A one-dimensional complex ABC with contact forces

The real line holds one particle A of mass 5 and charge −1, one particle B of mass 2 and charge −1 and one particle C of mass 1 and charge 3. H = Σpᵢ²/2mᵢ + Σgᵢⱼδ(xᵢ − xⱼ) over three pairs (ħ = 1), with the charges' products g(AB) = 1, g(AC) = −3 and g(BC) = −3. Is ABC stable, and where is the bottom E of its spectrum?

Decimal bounds, including those on the margin of stability, are rounded outwards (lower ones down, upper ones up). Percentages come from the printed bounds.

A pair of reduced mass μ has the cusp exp(−κ|x|), with κ = −μg: κ(AB) = −1 × 10/7 = −10/7, κ(AC) = 3 × 5/6 = 5/2 and κ(BC) = 3 × 2/3 = 2. So AC is bound at −½ × 5/2 × 3 = −15/4 and BC is bound at −½ × 2 × 3 = −3.

Hall–Post: the internal kinetic energy is the sum of the pairs' relative ones with weights (mᵢ + mⱼ)/8, and each weight divides that pair's energy. Dropping the AB repulsion leaves E ≥ −(15/4)/(3/4) − 3/(3/8) = −13.

Barta: E is at least the least Hψ/ψ of any positive ψ. The product ψ of the three cusps cancels every δ, and decays in each gap at the rate a = Σκ of the pairs spanning it. With vᵢ = −∂ᵢ ln ψ/mᵢ, the three orderings up to reflection have
ordering | a | v | Hψ/ψ = −Σ½mv² | probability
ABC | 15/14, 9/2 | −3/14, −12/7, 9/2 | −45/392 − 144/49 − 81/8 = −369/28 | 4/43
ACB | 15/14, 4/7 | −3/14, 1/2, 2/7 | −45/392 − 1/8 − 4/49 = −9/28 | 63/86
BAC | 4/7, 9/2 | −2/7, −11/14, 9/2 | −4/49 − 605/392 − 81/8 = −47/4 | 15/86
The least value, in ABC, proves E ≥ −369/28 ≥ −13.1786. The probabilities go as 1/Πa, and averaging gives E ≤ −4227/1204 ≤ −3.5107.

The v need not be a gradient. Squaring ∂ᵢ + mᵢvᵢ proves E ≥ −max Σ½mv² whenever the separation speeds of two neighbours, before and after their exchange, add up to at least −2g: −2 for AB, 6 for AC and 6 for BC. The optimum rounds to this, with v reversed and negated in mirror images.
ordering | v | Σ½mv²
ABC | −0.05, −1.49, 3.2 | 7.34635
ACB | −1.01, 0.8, 2.11 | 7.32235
BAC | −0.1, −0.66, 3.53 | 7.32945
In BAC, for instance, BA has −0.56 − 1.44 = −2 with ABC and AC has 4.19 + 1.81 = 6 with BCA. Hence E ≥ −7.34635.

For an upper bound, let the rate in a gap depend freely on the two groups that it separates: a = 2.7 for A–BC, 2.1 for B–AC and 3.9 for C–AB.
ordering | probability | v | Σ½mv² | contacts Σga
ABC | 0.2414 | −0.54, −0.6, 3.9 | 8.694 | 2.7 − 11.7 = −9
ACB | 0.4483 | −0.54, 0.6, 1.05 | 2.012 | −8.1 − 6.3 = −14.4
BAC | 0.3103 | −1.05, −0.36, 3.9 | 9.032 | 2.1 − 11.7 = −9.6
The unrounded entries give E ≤ −5.8037, and sums of 3, 8 and 24 such functions give −6.0254, −6.1418 and −6.1674 (0.69 s).

Against E ≤ −6.1674, relative gaps are 111% for Hall–Post, 114% for Barta and 19% for the unrounded v, whose bound is −7.3335 (9 ms). Dropping the AB repulsion lowers that to −8.088. Uncertified, the optimum's multipliers (and the trial state) give probability 0.267 (0.399) to ACB, 0.380 (0.341) to BAC and 0.353 (0.260) to ABC, while ⟨δ⟩ is 0.16 (1.10) for AB, 2.68 (2.50) for AC and 2.26 (1.98) for BC.

Thresholds are −15/4 for B + AC, −3 for A + BC and 0 for C + AB. So ABC is stable, by at least 2.4174 and at most 3.5835, against B + AC.